Completing the square for a quartic potential on the line

(a) A particle on the line has H = −d²/dx² + V with V = x⁴ + 9x² − |x|/2 (ħ²/2m = 1). E₀ is its lowest energy. Bound E₀ from below by factorizing H, and from above by a trial state.
(b) E₀ is its lowest energy among odd states. The rest is as in (a).

Bounds are rounded outwards (lower ones down, upper ones up). Gaps, and the percentages by which bounds miss, come from the rounded numbers as printed.

(a) The ground state has no node, so work among even states. By symmetry all formulas are written for x > 0.

For real W(x), integrating ‖ψ′ + Wψ‖² by parts gives H = A†A + U, with A = d/dx + W and U = V + W′ − W² (W(0) = 0 leaves no boundary term). As A†A ≥ 0, E₀ ≥ inf U, and a number lies under U if the difference can be written with no negative term.

With W = ax, U = x⁴ + (9 − a²)x² − x/2 + a, and inf U is largest near a = 2.95. For W = 3x,
  W′ = 3 and W² = 9x²
  U = x⁴ − x/2 + 3
  U − 45/16 = x⁴ − x/2 + 3/16 = (x − 1/2)²(x² + x + 3/4) ≥ 0
so E₀ ≥ 45/16 = 2.8125.

With W = bx² + ax, U = (1 − b²)x⁴ − 2abx³ + (9 − a²)x² + (2b − 1/2)x + a, and inf U is largest near a = 2.91 and b = 0.223. For W = 23x²/100 + 291x/100,
  W′ = 23x/50 + 291/100 and W² = 529x⁴/10000 + 6693x³/5000 + 84681x²/10000
  U = 9471x⁴/10000 − 6693x³/5000 + 5319x²/10000 − x/25 + 291/100
  U − 727/250 = (x − 2/3)²[(2601/8000)(x − 2/17)² + 24879x²/40000] + 7x³/10000 + 67x²/15000 ≥ 0
so E₀ ≥ 727/250 = 2.908.

Upper bound. The mean energy of any trial state is at least E₀. The state ψ = e^(−a²x²/2) has ⟨xⁿ⁺²⟩/⟨xⁿ⟩ = (n + 1)/(2a²) and ⟨x⟩ = 1/(√π·a), and kinetic energy a²/2. So ⟨H⟩ = a²/2 + 3/(4a⁴) + 9/(2a²) − 1/(2√π·a), which has a minimum near a = 1.75, and a = 7/4 gives E₀ ≤ 49/32 + 192/2401 + 72/49 − 2/(7√π) < 2.9195.

So 2.9080 ≤ E₀ ≤ 2.9195, a gap of 0.39% of the zero-point energy (2.93). Numerically (uncertified) E₀ ≈ 2.91835. On the same scale the lower bounds 2.8125 and 2.9080 miss it by 3.6% and 0.35%, and the upper by 0.039%. In the numerical state, and for the last W, ⟨A†A⟩ makes up 1% of E₀ − 727/250 and ⟨U − 727/250⟩ the other 99%.

(b) Writing ψ = xf(|x|) makes f a radial function in 3 dimensions, with ∇²f = f″ + 2f′/x and weight x². Below, x stands for |x|.

For real W(x), integrating ‖f′ + Wf‖² by parts gives H = A†A + U, with A = d/dx + W and U = V + div W − W², where div W = W′ + 2W/x (it is enough to treat f that vanish near x = 0).

With W = ax, U = x⁴ + (9 − a²)x² − x/2 + 3a, and inf U is largest near a = 3.10. For W = 25x/8,
  div W = 75/8 and W² = 625x²/64
  U = x⁴ − 49x²/64 − x/2 + 75/8
  U − 71/8 = x⁴ − 49x²/64 − x/2 + 1/2 = (x² − 7/12)² + (9/23)(x − 23/36)² + 43x²/4416 ≥ 0
so E₀ ≥ 71/8 = 8.875.

Upper bound. The state f = e^(−a²x²/2) has ⟨xⁿ⁺²⟩/⟨xⁿ⟩ = (n + 3)/(2a²) and ⟨x⟩ = 2/(√π·a), and kinetic energy 3a²/2. So ⟨H⟩ = 3a²/2 + 15/(4a⁴) + 27/(2a²) − 1/(√π·a), which has a minimum near a = 1.79, and a = 9/5 gives E₀ ≤ 243/50 + 3125/8748 + 25/6 − 5/(9√π) < 9.0705.

So 8.8750 ≤ E₀ ≤ 9.0705, a gap of 2.2% of the height above the bottom of the well (9.07). Numerically (uncertified) E₀ ≈ 9.06637. On the same scale the lower bound misses it by 2.1%, and the upper by 0.046%. In the numerical state, ⟨A†A⟩ makes up 3% of E₀ − 71/8 and ⟨U − 71/8⟩ the other 97%.